Density-matrix bounds for triplet diaminocarbene (H₂NCNH₂) as N1–C–N2 bends, (6e, 6o)

The model geometry, chosen for the triplet, is C2, with these bond lengths in Å: each C–N 1.38; N1–H1, N2–H4 1.02; N1–H2, N2–H3 1.01. Angles: N2–C–N1 124°, H1–N1–C 117°, H2–N1–C 115°. Dihedrals: N2–C–N1–H1 −80°, H2–N1–C–N2 147°. From there the angle N1–C–N2 is set to θ = 90°, 105°, 120°, 135°, 150°, 165° and 180°, the two arms turning rigidly. At each point H is the Coulomb Hamiltonian of 6 electrons in the 6 natural orbitals of a ³B CASSCF/cc-pVDZ solution, with 9 inner orbitals (5 a, 4 b) kept full. This finite model is defined by its integrals in double precision, and its lower bounds say nothing about the continuum.

Orbitals at 120° (C2 labels; main atomic weights):
1 (a): σ(C–N); N 2p 47%, C 2s 42%
2 (b): σ(C–N); N 2p 48%, C 2p 41%
3 (a): on C; C 2p 54%, C 2s 27%
4 (b): on C; C 2p 87%
5 (a): σ*(C–N); C 2s 30%, N 2p 26%, C 2p 24%
6 (b): σ*(C–N); C 2p 54%, N 2p 28%

E(θ) is H's lowest triplet eigenvalue, in millihartree (mEh) from −148.997 hartree. The correlation energy will mean its depth below Φ, the high-spin determinant of these orbitals with most weight in that state. How do the lower bounds hold up along this path, and what do they prove about its shape?

Energy bounds are rounded outwards (lower ones down, upper ones up). The gaps and percentages that follow come from the printed numbers, and are rounded up where marked ≤.

⟨H⟩ is linear in the one- and two-electron density matrices (the moments), so its minimum under conditions that every state obeys is a lower bound, here certified in interval arithmetic. The minimizing moments are called the optimum. With annihilators a, occupations n = a†a and their total N, ⟨B†B⟩ ≥ 0 for any linear combination B of monomials aa (D), a†a† (Q) or a†a (G). For aaa (T1) or a†aa (T2), the three-electron terms cancel in ⟨B†B + BB†⟩ ≥ 0. With S_z = S = 1, the sum rules are ⟨X(N↑ − 4)⟩ = ⟨X(N↓ − 2)⟩ = ⟨XS₊⟩ = 0 for X = 1 or a†a.

Full CI gives the trial state Ψ (³B), which is numerically exact, so the gaps below are the lower bounds' own slack.
θ | natural occupations | weight of Φ | correlation energy | E ≤
90° | 1.99 1.98 1.00 1.00 0.02 0.01 | 0.98 | 36.7 | 34.848
105° | 1.99 1.98 1.00 1.00 0.02 0.01 | 0.98 | 34.9 | −17.944
120° | 1.99 1.98 1.00 1.00 0.02 0.01 | 0.98 | 34.3 | −34.391
135° | 1.99 1.98 1.00 1.00 0.02 0.01 | 0.98 | 34.9 | −29.226
150° | 1.98 1.98 1.00 1.00 0.02 0.01 | 0.98 | 37.1 | −9.390
165° | 1.98 1.98 1.00 1.00 0.03 0.01 | 0.97 | 42.0 | 18.040
180° | 1.98 1.97 1.00 1.00 0.04 0.01 | 0.97 | 46.9 | 29.455

Lower bounds, with each gap as a share of the correlation energy:
θ | DQ | DQG | DQG+T1 | DQG+T1+T2
90° | −0.2 (95%) | 33.209 (4.5%) | 34.738 (0.30%) | 34.844 (0.011%)
105° | −49.7 (91%) | −19.493 (4.4%) | −18.024 (0.23%) | −17.947 (0.0086%)
120° | −65.0 (89%) | −35.855 (4.3%) | −34.463 (0.21%) | −34.393 (≤ 0.0059%)
135° | −59.9 (88%) | −30.612 (4.0%) | −29.297 (0.20%) | −29.229 (0.0086%)
150° | −40.6 (84%) | −10.691 (3.5%) | −9.468 (0.21%) | −9.393 (0.0081%)
165° | −13.4 (75%) | 16.784 (3.0%) | 17.950 (0.21%) | 18.038 (≤ 0.0048%)
180° | −2.5 (68%) | 28.294 (2.5%) | 29.366 (0.19%) | 29.453 (≤ 0.0043%)
mean seconds | 0.3 | 0.4 | 0.9 | 4.6

Next is the DQG optimum, uncertified. An eigenvalue is the least value of a condition's mean square over B with coefficients of norm 1 (– if above −10⁻⁵).
θ | DQG gap | largest difference from Ψ's occupations | T1 eigenvalue | T2 eigenvalue | gap closed by T1
90° | 1.639 | 0.0016 | −0.0021 | −0.0034 | 93%
105° | 1.549 | 0.0013 | −0.0019 | −0.0031 | 95%
120° | 1.464 | 0.0011 | −0.0017 | −0.0026 | 95%
135° | 1.386 | 0.0009 | −0.0016 | −0.0024 | 95%
150° | 1.301 | 0.0010 | −0.0016 | −0.0026 | 94%
165° | 1.256 | 0.0013 | −0.0019 | −0.0034 | 93%
180° | 1.161 | 0.0015 | −0.0018 | −0.0033 | 92%

At 90°, where the DQG gap is largest in mEh, Ψ has the leading weights |221100⟩ 0.981, |111111⟩ 0.0052, |201120⟩ 0.0040 (digits are occupations of that point's natural orbitals, in order). The DQG optimum violates T1, for example on orbitals 2 [σ(C–N)], 3 [on C] and 5, 6 [σ*(C–N)]. Take B₁ = a₆↓a₅↓a₂↑ and B₂ = a₅↓a₃↓a₂↑ (braces are anticommutators).
rounded mean of | Ψ | DQG
{B₁†, B₁} = n₂↑n₅↓n₆↓ + (1−n₂↑)(1−n₅↓)(1−n₆↓) = 1 − n₂↑ − n₅↓ − n₆↓ + n₂↑n₅↓ + n₂↑n₆↓ + n₅↓n₆↓ | 0.0025 | 0.0023
{B₂†, B₂} = n₂↑n₃↓n₅↓ + (1−n₂↑)(1−n₃↓)(1−n₅↓) | 0.0031 | 0.0014
{B₁†, B₂} = −[n₂↑n₅↓ − (1−n₂↑)(1−n₅↓)]a†₆↓a₃↓ = (1 − n₂↑ − n₅↓)a†₆↓a₃↓ | −0.0024 | −0.0028
In the last column the cross term's size exceeds the Cauchy–Schwarz limit √(0.0023×0.0014) = 0.0018. For B = B₁ + B₂, ⟨B†B + BB†⟩ = 0.0023 + 0.0014 − 2×0.0028 = −0.0019, against 0.0008 in Ψ. Alone, this 2×2 block gives E ≥ 33.244, closing 2.1% of the gap.

That optimum also violates T2, for example on orbitals 2 [σ(C–N)] and 4 [on C]. For B = a†₂↑a₄↓a₄↑, {B†, B} = (1−n₂↑)n₄↑n₄↓ + n₂↑(1−n₄↑)(1−n₄↓) = n₂↑ − n₂↑n₄↑ − n₂↑n₄↓ + n₄↑n₄↓ has the rounded mean 0.0000 in Ψ, but −0.0003 in that optimum. Alone, this inequality gives E ≥ 33.213, closing 0.2% of the gap.

At 120°, Ψ has the leading weights |221100⟩ 0.983, |111111⟩ 0.0047, |201102⟩ 0.0025. The DQG optimum violates T1, for example on orbitals 2 [σ(C–N)], 3 [on C] and 5, 6 [σ*(C–N)]. Take B₁ = a₆↓a₃↓a₂↑ and B₂ = a₆↓a₅↓a₂↑.
rounded mean of | Ψ | DQG
{B₁†, B₁} = n₂↑n₃↓n₆↓ + (1−n₂↑)(1−n₃↓)(1−n₆↓) = 1 − n₂↑ − n₃↓ − n₆↓ + n₂↑n₃↓ + n₂↑n₆↓ + n₃↓n₆↓ | 0.0031 | 0.0019
{B₂†, B₂} = n₂↑n₅↓n₆↓ + (1−n₂↑)(1−n₅↓)(1−n₆↓) | 0.0016 | 0.0015
{B₁†, B₂} = [n₂↑n₆↓ − (1−n₂↑)(1−n₆↓)]a†₃↓a₅↓ = −(1 − n₂↑ − n₆↓)a†₃↓a₅↓ | −0.0020 | −0.0025
In the last column the cross term's size exceeds the Cauchy–Schwarz limit √(0.0019×0.0015) = 0.0017. For B = B₁ + B₂, ⟨B†B + BB†⟩ = 0.0019 + 0.0015 − 2×0.0025 = −0.0016, against 0.0007 in Ψ. Alone, this 2×2 block gives E ≥ −35.811, closing 3.0% of the gap.

That optimum also violates T2, for example on orbitals 1, 2 [σ(C–N)], 3 [on C] and 5, 6 [σ*(C–N)]. Take B₁ = a†₅↓a₃↑a₂↑, B₂ = a†₁↓a₅↑a₂↑ and B₃ = a†₂↓a₆↑a₂↑.
rounded mean of | Ψ | DQG
{B₁†, B₁} = n₂↑n₃↑(1−n₅↓) + (1−n₂↑)(1−n₃↑)n₅↓ = n₅↓ + n₂↑n₃↑ − n₂↑n₅↓ − n₃↑n₅↓ | 0.98777 | 0.98819
{B₂†, B₂} = (1−n₁↓)n₂↑n₅↑ + n₁↓(1−n₂↑)(1−n₅↑) | 0.00637 | 0.00585
{B₃†, B₃} = n₂↑(1−n₂↓)n₆↑ + (1−n₂↑)n₂↓(1−n₆↑) | 0.00287 | 0.00222
{B₁†, B₂} = [n₂↑ + (1−n₂↑)]a†₁↓a†₃↑a₅↓a₅↑ = a†₁↓a†₃↑a₅↓a₅↑ | 0.02115 | 0.02312
{B₁†, B₃} = −[n₂↑ + (1−n₂↑)]a†₂↓a†₃↑a₆↑a₅↓ = −a†₂↓a†₃↑a₆↑a₅↓ | 0.02145 | 0.03286
{B₂†, B₃} = −[n₂↑ + (1−n₂↑)]a†₂↓a†₅↑a₆↑a₁↓ = −a†₂↓a†₅↑a₆↑a₁↓ | 0.00407 | 0.00366
For B = B₁ + 15B₂ − 30B₃, the last column gives ⟨B†B + BB†⟩ = 0.98819 + 225×0.00585 + 900×0.00222 + 30×0.02312 − 60×0.03286 − 900×0.00366 = −0.26956, against 0.68852 in Ψ. Alone, this 3×3 block gives E ≥ −35.846, closing 0.6% of the gap.

At 180°, Ψ has the leading weights |221100⟩ 0.967, |211110⟩ 0.015, |111111⟩ 0.0062. The DQG optimum violates T1, for example on orbitals 1, 2 [σ(C–N)] and 5, 6 [σ*(C–N)]. Take B₁ = a₆↑a₁↓a₁↑ and B₂ = a₆↑a₅↑a₂↓.
rounded mean of | Ψ | DQG
{B₁†, B₁} = n₁↑n₁↓n₆↑ + (1−n₁↑)(1−n₁↓)(1−n₆↑) = 1 − n₁↑ − n₁↓ − n₆↑ + n₁↑n₁↓ + n₁↑n₆↑ + n₁↓n₆↑ | 0.0048 | 0.0044
{B₂†, B₂} = n₂↓n₅↑n₆↑ + (1−n₂↓)(1−n₅↑)(1−n₆↑) | 0.0041 | 0.0031
{B₁†, B₂} = [n₆↑ + (1−n₆↑)]a†₁↑a†₁↓a₅↑a₂↓ = a†₁↑a†₁↓a₅↑a₂↓ | −0.0040 | −0.0046
In the last column the cross term's size exceeds the Cauchy–Schwarz limit √(0.0044×0.0031) = 0.0037. For B = B₁ + B₂, ⟨B†B + BB†⟩ = 0.0044 + 0.0031 − 2×0.0046 = −0.0017, against 0.0009 in Ψ. Alone, this 2×2 block, the better of two tried, gives E ≥ 28.329, closing 3.0% of the gap.

One point's lower bound and another's upper bound enclose E(180°) − E(120°), which the trial energies put at 63.846.
conditions | at least | at most | width over that
DQG | 28.294 − (−34.391) = 62.685 | 29.455 − (−35.855) = 65.31 | 4.1%
DQG+T1 | 29.366 − (−34.391) = 63.757 | 29.455 − (−34.463) = 63.918 | 0.25%
DQG+T1+T2 | 29.453 − (−34.391) = 63.844 | 29.455 − (−34.393) = 63.848 | 0.0063%
DQG proves that 120° is the lowest of these points in this orbital space, whereas DQ cannot rule out 105°, 135° or 150°.